XY ring of four spins with a mode that stretches one bond and shortens another

With Pauli matrices X, Y, Z, and no cut-off on the quanta, whose energy is the unit,
H = h + a†a + gV(a + a†), g = 0.4,
h = 0.5(X₁X₂ + Y₁Y₂ + X₁X₄ + Y₁Y₄ + X₂X₃ + Y₂Y₃ + X₃X₄ + Y₃Y₄),
V = −X₁X₂ − Y₁Y₂ + X₂X₃ + Y₂Y₃.
Enclose the lowest energy E.

Bounds are rounded outwards (lower ones down, upper ones up). Gaps come from the printed numbers.

h has the lowest level −2.828. With |A|² = A†A, dropping |a + gV|² leaves h − 0.16V² ≥ −3.540, where
V² = 4 − 2(Z₁Z₂ + X₁X₃ + Y₁Y₃ + Z₂Z₃).
The bound ignores the commutators
C = [h, V] = 2i(X₁Z₂Y₃ − Y₁Z₂X₃) + i(Z₁X₂Y₄ − Z₁Y₂X₄ − X₂Z₃Y₄ + Y₂Z₃X₄),
D = [V, C] = −4(X₁X₂ + Y₁Y₂ + X₂X₃ + Y₂Y₃) − 2(X₁X₄ + Y₁Y₄ + X₃X₄ + Y₃Y₄) + 2(X₁Z₂Z₃X₄ + Y₁Z₂Z₃Y₄ + Z₁Z₂X₃X₄ + Z₁Z₂Y₃Y₄),
C†C = 12 − 12Z₁Z₃ − 4Z₂Z₄ + 8(X₁X₂X₃X₄ + X₁Y₂X₃Y₄ + Y₁X₂Y₃X₄ + Y₁Y₂Y₃Y₄) + 4Z₁Z₂Z₃Z₄.

Eigenstates have ⟨[H, Va]⟩ = ⟨(C − V)a − gV²⟩ = 0. Adding cg times this and its adjoint turns the square into |a + g(1 − c)V − gcC|², and leaves h − g²[(1 + c²)V² − c(1 − c)D + c²C†C]. Its lowest level, a lower bound on E for any c, is at least −3.270 at c = 0.1, −3.198 at 0.15, −3.167 at 0.2, −3.180 at 0.25 and −3.241 at 0.3 (near the best of eleven values tried, 8 ms in all). For c = 0.2 the operator is
h − 0.1664V² + 0.0256D − 0.0064C†C = −0.7424 + 0.3976(X₁X₂ + Y₁Y₂ + X₂X₃ + Y₂Y₃) + 0.3328(Z₁Z₂ + X₁X₃ + Y₁Y₃ + Z₂Z₃) + 0.0768Z₁Z₃ + 0.4488(X₁X₄ + Y₁Y₄ + X₃X₄ + Y₃Y₄) + 0.0256Z₂Z₄ − 0.0512(X₁X₂X₃X₄ + X₁Y₂X₃Y₄ − X₁Z₂Z₃X₄ + Y₁X₂Y₃X₄ + Y₁Y₂Y₃Y₄ − Y₁Z₂Z₃Y₄ − Z₁Z₂X₃X₄ − Z₁Z₂Y₃Y₄) − 0.0256Z₁Z₂Z₃Z₄.

The adiabatic bound works with the coordinate q = (a + a†)/2 instead. The zero-point energy of an oscillator of frequency κ gives a†a ≥ (1 − κ²)q² − (1 − κ)/2, and what is left can be minimized at each q. The lowest level of h + 0.8qV is concave in q, so it lies above its chords, and its slope is at most 2.32 in size. At q = 0, ±0.2, …, ±1.4 it is at least −2.829, −2.865, −2.97, −3.138, −3.359, −3.623, −3.921, −4.247. With κ = 0.45 the worst piece is −2.475 − 1.105q + 0.7975q² − 0.275, at q ≈ 0.693, so E ≥ −3.133. A finer and wider grid gives −3.127 at κ = 0.45, and a coherent state at q = 0 gives E ≤ −2.828.

Ritz gives −2.993 with 1 quantum, −3.029 with 2, −3.04246 with 4 and −3.0429946 with 8. From below, E ≥ x if every 16×16 pivot Fₙ = h + n − x − (n + 1)g²VFₙ₊₁⁻¹V is positive, where a completed square shows Fₙ ≥ n/2 for large n. With that and Ritz at 18 quanta, E is in [−3.0429949, −3.0429948] (30 ms). Relative to the shift from h's level (≈ 0.215) the gaps are 231% (square), 58% (commutator) and 39% (adiabatic).

uncertified means | h | V² | D | C†C
lowest level at c = 0 | −2.76 | 4.88 | 22.07 | 24.94
at c = 0.2 | −2.77 | 4.80 | 22.17 | 25.58
Ritz state, with ⟨a†a⟩ ≈ 0.14 | −2.62 | 4.60 | 20.92 | 31.56

As g varies, with the lower bounds on the left:
g | square | commutator (c) | adiabatic (κ) | E | coherent state
0.1 | −2.869 | −2.847 (0.2) | −2.844 (0.97) | [−2.840, −2.839] | −2.828
0.2 | −2.993 | −2.904 (0.2) | −2.889 (0.88) | [−2.873, −2.872] | −2.828
0.3 | −3.212 | −3.006 (0.2) | −2.979 (0.7) | [−2.935, −2.934] | −2.828
0.4 | −3.540 | −3.167 (0.2) | −3.127 (0.45) | [−3.043, −3.042] | −2.828
0.6 | −4.614 | −3.894 (0.15) | −4.047 (0.1) | [−3.680, −3.679] | −3.574
0.8 | −6.375 | −5.618 (0.1) | −5.998 (0.05) | [−5.532, −5.531] | −5.510